A strict-correlation bound on the ground state of four electrons hopping on 10 sites of a triangular lattice

A finite lattice model has four spin-polarized electrons, at most one per site. Along two unit vectors at 60°, the sites are A (0,0), B (1,0), C (2,0), D (3,0), E (2,1), F (0,2), G (1,2), H (2,2), J (3,2), K (1,3):

  A B C D
       E
    F G H J
       K

The Coulomb pair energy 60/r is rounded to w = 60, 35, 30, 23, 20, 17, 17, 14 at squared distances r² = 1, 3, 4, 7, 9, 12, 13, 19. A trap 6r² around E gives the rounded site energies v = A 42, B 18, C 6, D 6, E 0, F 18, G 6, H 6, J 18, K 18. With n_i counting the particles on site i, the Hamiltonian is Ĥ = T + Σ v_i n_i + W, where W is the total repulsion and T hops with amplitude −t = −5 along the bonds AB, BC, CD, CE, DE, EG, EH, FG, GH, GK, HJ, HK. E₀ is its lowest eigenvalue.

Bounds are rounded outwards (lower ones down, upper ones up). Gaps come from the printed numbers.

The pair energies are
   B  C  D  E  F  G  H  J  K
A 60 30 20 23 30 23 17 14 17
B    60 30 35 35 30 23 17 20
C       60 60 30 35 30 23 23
D          60 23 30 35 30 23
E             35 60 60 35 35
F                60 30 20 35
G                   60 30 60
H                      60 60
J                         35

Upper bounds. Without hopping, a best configuration (list of occupied sites) is BDFJ, with repulsion 30 + 35 + 17 + 23 + 30 + 20 = 155 and site energy 60, so E₀ ≤ 215. A trial vector from diagonalizing 210 states gives E₀ ≤ 198.98, with ⟨n⟩ = A 0.31, B 0.67, C 0.10, D 0.86, E 0.07, F 0.24, G 0.47, H 0.09, J 0.94, K 0.25. Gaps are relative to the 16.02 that hopping gains.

Lower bounds. For any potential u, Ĥ = (T + Σ (v_i + u_i) n_i) + (W − Σ u_i n_i). The first part describes free fermions, and is at least the sum of its lowest filled levels, which are rounded down here. The second is classical, and is at least its minimum over the 210 configurations.
1. Take u = 0. The filled levels sum to −10.35 − 1.27 + 8.27 + 8.39 = 5.04. The classical minimum is 137, at ADFJ. So E₀ ≥ 142.04 (gap 355%).
2. Take u = −v, which leaves bare hopping. The filled levels sum to −15.13 − 9.35 − 4.72 − 3.10 = −32.30. The classical minimum is 155 + 60 = 215, at BDFJ (tied with BDGJ and BDJK). So E₀ ≥ 182.70 (gap 102%).
3. Take the mean field of the trial occupations, Σ_{j≠i} w_ij ⟨n_j⟩, rounded and shifted: u = (20, 19, 80, 14, 93, 37, 45, 86, 0, 39). The filled levels sum to 17.65 + 19.21 + 35.57 + 44.75 = 117.18. The classical minimum is 220 − 279 = −59, at ACEH. So E₀ ≥ 58.18 (gap 879%).
4. Maximize over u, which is Kohn–Sham theory with the strictly correlated functional, and round: u = (0, 21, 46, 37, 60, 23, 36, 43, 21, 23). The filled levels sum to 30.46 + 34.00 + 37.64 + 39.21 = 141.31. The classical minimum is 155 − 103 = 52, at ACGJ (tied with ACJK, ADFH, BDFH, BDGJ, BEFJ and BEJK). So E₀ ≥ 193.31 (gap 35%).

Before u is rounded, mixtures of the free ground states and of the classical minima share one density, A 0.35, B 0.65, C 0.21, D 0.67, E 0.12, F 0.28, G 0.45, H 0.23, J 0.77, K 0.27 (uncertified). The determinant of the filled levels is itself a trial state, with energy at most 204.9. The gap of 5.67 has two sources: the trial vector lies 2.34 above step 4's sum of levels and 3.33 above its classical minimum. Eight of the vector's likeliest configurations are
configuration | repulsion W | Σu | W − Σu above its minimum | probability
BDGJ | 30 + 30 + 17 + 30 + 30 + 30 = 167 | 115 | 0 | 0.274
BDJK | 30 + 17 + 20 + 30 + 23 + 35 = 155 | 102 | 1 | 0.144
BDFJ | 30 + 35 + 17 + 23 + 30 + 20 = 155 | 102 | 1 | 0.125
ADGJ | 20 + 23 + 14 + 30 + 30 + 30 = 147 | 94 | 1 | 0.122
ADJK | 20 + 14 + 17 + 30 + 23 + 35 = 139 | 81 | 6 | 0.047
ADFJ | 20 + 30 + 14 + 23 + 30 + 20 = 137 | 81 | 4 | 0.047
ACGJ | 30 + 23 + 14 + 35 + 23 + 30 = 155 | 103 | 0 | 0.024
BDFH | 30 + 35 + 23 + 23 + 35 + 30 = 176 | 124 | 0 | 0.020

Changing the hopping, with u optimized anew and each gap relative to that hopping's gain:
t | E₀ ≥, with u = 0 | E₀ ≥, best u | E₀ ≤ | gap
1 | 153.6 | 212.708 | 213.156 | 24%
3 | 149.0 | 204.21 | 207.20 | 38%
5 | 142.0 | 193.31 | 198.98 | 35%
10 | 117.1 | 163.36 | 173.16 | 23%
30 | −5.0 | 37.43 | 51.71 | 8.7%
100 | −453.9 | −411.02 | −396.03 | 2.5%